CH⁶⁺ at a bond length of 0.6, 5gσ state: a lower bound for an excited state, by cutting at its nodes

An electron moves around two fixed nuclei on the z axis: A, of charge 6, at z = −0.3, and B, of charge 1, at z = 0.3. Its distances are a from A and b from B. In atomic units, without the constant Coulomb energy between A and B,
  H = −∇²/2 + V, with V = −6/a − 1/b.
Use the prolate spheroidal coordinates λ = 5(a + b)/3 and μ = 5(a − b)/3, and let p = λ² − μ², so that λ ≥ 1, −1 ≤ μ ≤ 1 and V = 50μ/(3p) − 70λ/(3p). The eigenfunctions with angular momentum 0 about the axis can be taken to be a function of λ times a function of μ. E is the energy of the one with no nodes in λ and four nodes in μ, named here by its united-atom limit. Numerically, E ≈ −0.982473 (computed). The task is to prove E ≥ −0.985 without a basis set.

On functions of λ and μ, 0.18p(H + 0.985) acts as the sum of
  L = −(λ² − 1)∂²/∂λ² − 2λ∂/∂λ + 0.1773λ² − 4.2λ and
  M = −(1 − μ²)∂²/∂μ² + 2μ∂/∂μ + 3μ − 0.1773μ².
Let F be L's eigenvalue with no nodes, and G be M's with four nodes. If −0.985 is replaced by a higher energy, F + G falls, because p > 0, and it vanishes at E. So the claim is that F + G ≥ 0. Numerically F ≈ −19.9114 and G ≈ 19.9686, so the two lower bounds can afford to lose 0.0572 between them.

To bound an eigenvalue with n nodes, cut the range at any n points. Vanishing there is n conditions, so by the min–max principle the eigenvalue is at least the lowest of the pieces' own lowest eigenvalues, for functions that vanish at the cuts. Nothing is lost if the cuts are at the true nodes. By Barta's inequality, a piece's lowest eigenvalue is at least the infimum of w = Lφ/φ, or Mφ/φ, for any smooth φ that is positive inside it. Take φ to be exp(−S) times a factor that vanishes at the cuts, with separate coefficients in S on each piece. Each round works on one variable, and first tries moving its cuts, if any are free to move. If there are none, or that wins back too little of the loss, it adds a term instead. The terms to try are drawn at random from a short list. They are judged by the total over the pieces, since moving the cuts can share out a gain. Optimized values are only computed. The losses come from the printed numbers, as does the final percentage, which is rounded up.

λ needs no cut.
On λ ≥ 1, with φ = exp(−αλ),
  w = −α²(λ² − 1) + (2α − 4.2)λ + 0.1773λ².
The best choice is α ≈ 0.085, for which inf w ≈ −23.9.

First cut μ at the nodes of the united atom's spherical harmonic, μ = −0.86, −0.34, 0.34 and 0.86.
On −1 ≤ μ ≤ −0.86, with φ = (−0.86 − μ) exp(−αμ),
  w = −α²(1 − μ²) + (3 − 2α)μ − 0.1773μ² − 2α(1 − μ²)/(−0.86 − μ) − 2μ/(−0.86 − μ).
The best choice is α ≈ 2.84, for which inf w ≈ 16.5.
On −0.86 ≤ μ ≤ −0.34, with φ = (0.86 + μ)(−0.34 − μ) exp(−αμ),
  w = −α²(1 − μ²) + (3 − 2α)μ − 0.1773μ² − (−2 + 2.4μ + 6μ²)/((0.86 + μ)(−0.34 − μ)) + 2α(1 − μ²)(−1.2 − 2μ)/((0.86 + μ)(−0.34 − μ)).
The best choice is α ≈ 1.70, for which inf w ≈ 17.2.
On −0.34 ≤ μ ≤ 0.34, with φ = (0.34 + μ)(0.34 − μ) exp(−αμ),
  w = −α²(1 − μ²) + (3 − 2α)μ − 0.1773μ² − (6μ² − 2)/((0.34 + μ)(0.34 − μ)) − 4αμ(1 − μ²)/((0.34 + μ)(0.34 − μ)).
The best choice is α ≈ 0.064, for which inf w ≈ 17.3.
On 0.34 ≤ μ ≤ 0.86, with φ = (0.86 − μ)(μ − 0.34) exp(−αμ),
  w = −α²(1 − μ²) + (3 − 2α)μ − 0.1773μ² − (−2 − 2.4μ + 6μ²)/((0.86 − μ)(μ − 0.34)) + 2α(1 − μ²)(1.2 − 2μ)/((0.86 − μ)(μ − 0.34)).
The best choice is α ≈ −1.57, for which inf w ≈ 21.0.
On 0.86 ≤ μ ≤ 1, with φ = (μ − 0.86) exp(−αμ),
  w = −α²(1 − μ²) + (3 − 2α)μ − 0.1773μ² + 2α(1 − μ²)/(μ − 0.86) + 2μ/(μ − 0.86).
The best choice is α ≈ −2.75, for which inf w ≈ 22.3.

Round 1. The bounds lose 4.0 on F and 3.5 on G, so work on F. The best S is about 0.09λ, for which w is −4.6, −9.9, −17.4, −23.6 and 19.6 at λ = 1.2, 2.8, 5.7, 13.2 and 27.9. Try another term in S:
  term | inf w
  ln(λ) | −19.9213
  λ³ | not tried, as it would send w to −∞ for large λ
  λ² | not tried, as it would send w to −∞ for large λ
Keep ln(λ), so that S = αλ + β ln(λ).

Round 2. The bounds lose 0.0099 on F and 3.5 on G, so work on G. The lowest piece is −1 ≤ μ ≤ −0.86. A piece's level rises as it shrinks, so adjust the cuts numerically, towards equal bounds. Rounded, the new cuts are at μ = −0.874, −0.391, 0.256 and 0.831, and inf w on the pieces is 18.78, 18.81, 18.81, 18.85 and 18.76.

Round 3. The bounds lose 0.0099 on F and 1.2 on G, so work on G. An attempt to move the cuts gains little. The piece whose bound is furthest below its own computed level is −0.391 ≤ μ ≤ 0.256, where the best S is about 0.2μ, for which w is 78.8, 22.5, 18.8, 21.6 and 45.8 at μ = −0.36, −0.22, −0.07, 0.07 and 0.2. Try another term in S:
  term | inf w on each piece
  μ² | 19.02, 19.62, 21.70, 19.79, 18.99
  1/(2 + μ) | 19.01, 19.39, 21.55, 19.92, 19.00
  μ³ | 19.02, 19.47, 19.72, 19.56, 18.98
  ln(2 − μ) | 19.03, 19.69, 21.46, 19.58, 18.98
  μ⁴ | 19.01, 19.34, 19.08, 19.38, 18.97
Keep μ², which has the highest total, so that S = αμ + βμ².

Round 4. The bounds lose 0.0099 on F and 0.98 on G, so work on G. The lowest piece is 0.831 ≤ μ ≤ 1. A piece's level rises as it shrinks, so adjust the cuts numerically, towards equal bounds. Rounded, the new cuts are at μ = −0.8783, −0.4033, 0.2715 and 0.8388, and inf w on the pieces is 19.832, 19.819, 19.827, 19.826 and 19.822.

Round 5. The bounds lose 0.0099 on F and 0.15 on G, so work on G. An attempt to move the cuts gains little. The piece whose bound is furthest below its own computed level is 0.2715 ≤ μ ≤ 0.8388, where the best S is about −2.1072μ + 0.62μ², for which w is 33.83, 20.29, 19.85, 20.06 and 20.15 at μ = 0.3, 0.42, 0.56, 0.68 and 0.79. Try another term in S:
  term | inf w on each piece
  ln(1 + μ²) | 19.850, 20.005, 19.960, 20.059, 19.841
  ln(2 + μ) | 19.849, 19.985, 19.862, 20.059, 19.840
  ln(2 − μ) | 19.850, 20.002, 19.841, 20.033, 19.839
  1/(2 − μ) | 19.850, 20.004, 19.838, 20.027, 19.839
Keep ln(1 + μ²), which has the highest total, so that S = αμ + βμ² + γ ln(1 + μ²).

Round 6. The bounds lose 0.0099 on F and 0.13 on G, so work on G. The lowest piece is 0.8388 ≤ μ ≤ 1. A piece's level rises as it shrinks, so adjust the cuts numerically, towards equal bounds. Rounded, the new cuts are at μ = −0.87883, −0.40362, 0.27125 and 0.8398, and inf w on the pieces is 19.9536, 19.9525, 19.9533, 19.9532 and 19.9532.

The bounds are now about −19.9213 and 19.9525, whose sum is safely positive. So it is enough to prove F ≥ −19.94 and G ≥ 19.94. On each piece, try subsets of the terms, and keep the fewest that leave room for rounding. Round their coefficients one at a time, optimizing the rest again. With these rounded coefficients, each piece's inequality is one for a polynomial on an interval, and is proved by Bernstein subdivision:
  λ ≥ 1: φ = exp(−S) with S = 0.42λ − 3.97 ln(λ) gives w ≥ −19.94
  −1 ≤ μ ≤ −0.87883: φ = (−0.87883 − μ) exp(−S) with S = 17.11μ + 1.9μ² + 10 ln(1 + μ²) gives w ≥ 19.94
  −0.87883 ≤ μ ≤ −0.40362: φ = (0.87883 + μ)(−0.40362 − μ) exp(−S) with S = 3.805μ + 0.43μ² + 1.3 ln(1 + μ²) gives w ≥ 19.94
  −0.40362 ≤ μ ≤ 0.27125: φ = (0.40362 + μ)(0.27125 − μ) exp(−S) with S = 0.35μ + 3.03μ² − 1.7 ln(1 + μ²) gives w ≥ 19.94
  0.27125 ≤ μ ≤ 0.8398: φ = (0.8398 − μ)(μ − 0.27125) exp(−S) with S = −2.7μ + 0.37μ² + ln(1 + μ²) gives w ≥ 19.94
  0.8398 ≤ μ ≤ 1: φ = (μ − 0.8398) exp(−S) with S = −11.92μ + 1.3μ² + 7 ln(1 + μ²) gives w ≥ 19.94
Hence F + G ≥ 0, and E ≥ −0.985, which is within 0.26% of the computed E.